Frustrated array of π junctions on the stacked kagome lattice: moment bootstrap

On the infinite stacked kagome lattice (kagome layers directly above one another), each site has a phase θ and an integer charge n = −i∂/∂θ. A site has 4 in-plane bonds and 2 interlayer bonds. With θ_ij = θ_i − θ_j,
H = ½ Σ n_i² + 0.2 Σ_in-plane cos θ_ij + 0.05 Σ_interlayer cos θ_ij.
Bound the ground-state energy per site, e.

Bounds and proved ranges are rounded outwards (lower ends down, upper ends up). Gaps come from the rounded bounds.

A first lower bound is an uncertainty relation. Let C + iS = −0.2 Σ_in-plane exp i(θ − θ_j) − 0.05 Σ_interlayer exp i(θ − θ_j) around a site, so that C² + S² ≤ 0.81. For A = n − i(0.6)S, A†A ≥ 0 reads n² ≥ 0.6C − 0.36S². A site's energy is at least ½n² − ½C ≥ 0.18C² − 0.2C − 0.1458, so e ≥ −0.202.

Trial states give the upper bounds 0 from mean-field theory, which has n = 0; −0.0162 from a product of clusters of 3 sites.

The bootstrap works with the moments of a large periodic lattice's ground state, which stays a ground state when averaged over the space group, complex conjugation, the global phase and (θ, n) → (−θ, −n). Let 1 be a neighbour of site 0 across an in-plane bond and 2 be a neighbour across an interlayer bond, with a prime for another such neighbour, and average over the choices. Products are Weyl-ordered. Then
e = ½⟨n²⟩ + 0.4⟨cos(θ₀ − θ₁)⟩ + 0.05⟨cos(θ₀ − θ₂)⟩.
Minimizing this under constraints that the ground state obeys gives a lower bound. For any operators O, the matrix ⟨O†O′⟩ is positive (positivity), and ⟨[H, O]⟩ = 0 (stationarity). As no O can lower the energy, the matrix G(O, O′) = ½⟨O†[H, O′] + O′†[H, O]⟩ is positive too (stability). For example,
⟨[H, n₀ exp i(θ₀ − θ₁)]⟩ = 0.1 + 0.3⟨cos(θ₁ − θ₁′)⟩ + 0.05⟨cos(θ₁ − θ₂)⟩ − ⟨n₀n₁ cos(θ₀ − θ₁)⟩ + ⟨n₀² cos(θ₀ − θ₁)⟩ − 0.1⟨cos(2θ₀ − 2θ₁)⟩ − 0.3⟨cos(2θ₀ − θ₁ − θ₁′)⟩ − 0.05⟨cos(2θ₀ − θ₁ − θ₂)⟩ = 0
⟨[H, n₀ exp i(θ₀ − θ₂)]⟩ = 0.025 + 0.4⟨cos(θ₁ − θ₂)⟩ + 0.025⟨cos(θ₂ − θ₂′)⟩ − ⟨n₀n₂ cos(θ₀ − θ₂)⟩ + ⟨n₀² cos(θ₀ − θ₂)⟩ − 0.025⟨cos(2θ₀ − 2θ₂)⟩ − 0.4⟨cos(2θ₀ − θ₁ − θ₂)⟩ − 0.025⟨cos(2θ₀ − θ₂ − θ₂′)⟩ = 0
G(n, n) = −0.4⟨cos(θ₀ − θ₁)⟩ − 0.05⟨cos(θ₀ − θ₂)⟩
G(exp(iθ), exp(iθ)) = 1/2
G(n exp(iθ), n exp(iθ)) = 1/8 + (3/2)⟨n²⟩ − 0.4⟨cos(θ₀ − θ₁)⟩ − 0.05⟨cos(θ₀ − θ₂)⟩
G(exp(iθ), n exp(iθ)) = 1/4 + ⟨n²⟩

The first rung is positivity for the operators 1, n₀, and n_j and exp ±iθ_0j for the 6 neighbours j of site 0. Later rungs add stationarity and stability, which grow with the moments in use, and these groups of operators (not counting any that the first rung has):
phases (25 operators): exp iθ within two steps
two-step (66 operators): exp iθ_ik for two-step paths ijk that contain site 0
doubles (12 operators): exp 2iθ_ij on bonds at site 0
kicks (38 operators): exp iθ_i times 1, n_i, n_j or exp iθ_ij on the same bonds
currents (24 operators): n_i exp ±iθ_ij there
Each dual certificate is checked in interval arithmetic. Its residual is controlled by a priori bounds from ⟨n²⟩ ≤ 0.91, which holds because e is at most the energy of n = 0.

Each row keeps the earlier constraints. Where there was a choice, the first column shows the gap that each candidate would leave, and the best was taken. Gaps to −0.0162 are relative to the best trial state's gain over the state n = 0, which is 0.0162.
gap if added | added | moments | largest matrix | e ≥ | gap | seconds (other candidates excluded)
– | first rung | 20 | 20 | −0.0883 | 445% | 0.01
phases 445%, two-step 301%, doubles 420%, kicks 213%, currents 215%, stationarity 445%, stability 445% | kicks | 66 | 38 | −0.0507 | 213% | 0.04
phases 208%, two-step 213%, doubles 213%, currents 213%, stationarity 201%, stability 211% | stationarity | 66 | 38 | −0.0488 | 201% | 0.04
phases 197%, two-step 201%, doubles 201%, currents 197%, stability 198% | phases | 109 | 56 | −0.0481 | 197% | 0.06
two-step 196%, doubles 197%, currents 193%, stability 182% | stability | 557 | 56 | −0.0457 | 182% | 0.6
two-step 182%, doubles 182%, currents 169% | currents | 557 | 56 | −0.0436 | 169% | 0.6
two-step 152%, doubles 168% | two-step | 828 | 110 | −0.0408 | 152% | 2
– | doubles | 927 | 122 | −0.0407 | 151% | 4
The last rung has 91 stationarity equations. Its gap is 181% without currents, 168% without two-step, 164% without stability, 158% without stationarity, 152% without phases, 152% without kicks and 152% without doubles.

Some optimal moments of the first and last rungs follow. They are uncertified, and quantities at an optimum use their unrounded values. Extremizing a moment on the last rung, with the energy held below the best trial state's, proves a range for it. A dash marks a first-rung moment that isn't in e.
moment | first rung | last rung | proved range
⟨n²⟩ | 0.09 | 0.09 | 0.03 to 0.21
⟨cos(θ₀ − θ₁)⟩ | −0.28 | −0.19 | −0.26 to −0.09
⟨cos(θ₀ − θ₂)⟩ | −0.41 | −0.16 | −0.41 to 0.20
⟨n₀n₁⟩ | – | −0.02 | −0.07 to 0.05
⟨cos(2θ₀ − 2θ₁)⟩ | – | −0.001 | −0.08 to 0.10
At the last optimum, G(exp(iθ), n exp(iθ))² ≤ G(exp(iθ), exp(iθ)) G(n exp(iθ), n exp(iθ)) reads 0.337² ≤ 0.500 × 0.341. In all, −0.0407 ≤ e ≤ −0.0162. Fitted to the last rung's moments, the operator A ≈ n₀ + 0.2i Σ_in-plane sin θ_0j + 0.073i Σ_interlayer sin θ_0j + 0.023i Σ_in-plane sin 2θ_0j − 0.016i Σ_interlayer sin 2θ_0j has ⟨A†A⟩ = 0.00059 before rounding, against 0.087 for its first term alone, so its square is a nearly tight constraint.

With kicks, stationarity, phases, stability and currents added, at other Josephson couplings:
factor | e ≥ | trial state's e | ⟨n²⟩
1/4 | −0.0026 | −0.0011 | 0.0043 to 0.0117
1/2 | −0.0106 | −0.0045 | 0.013 to 0.061
2 | −0.159 | −0.087 | 0.07 to 0.49
4 | −0.473 | −0.372 | 0.26 to 0.70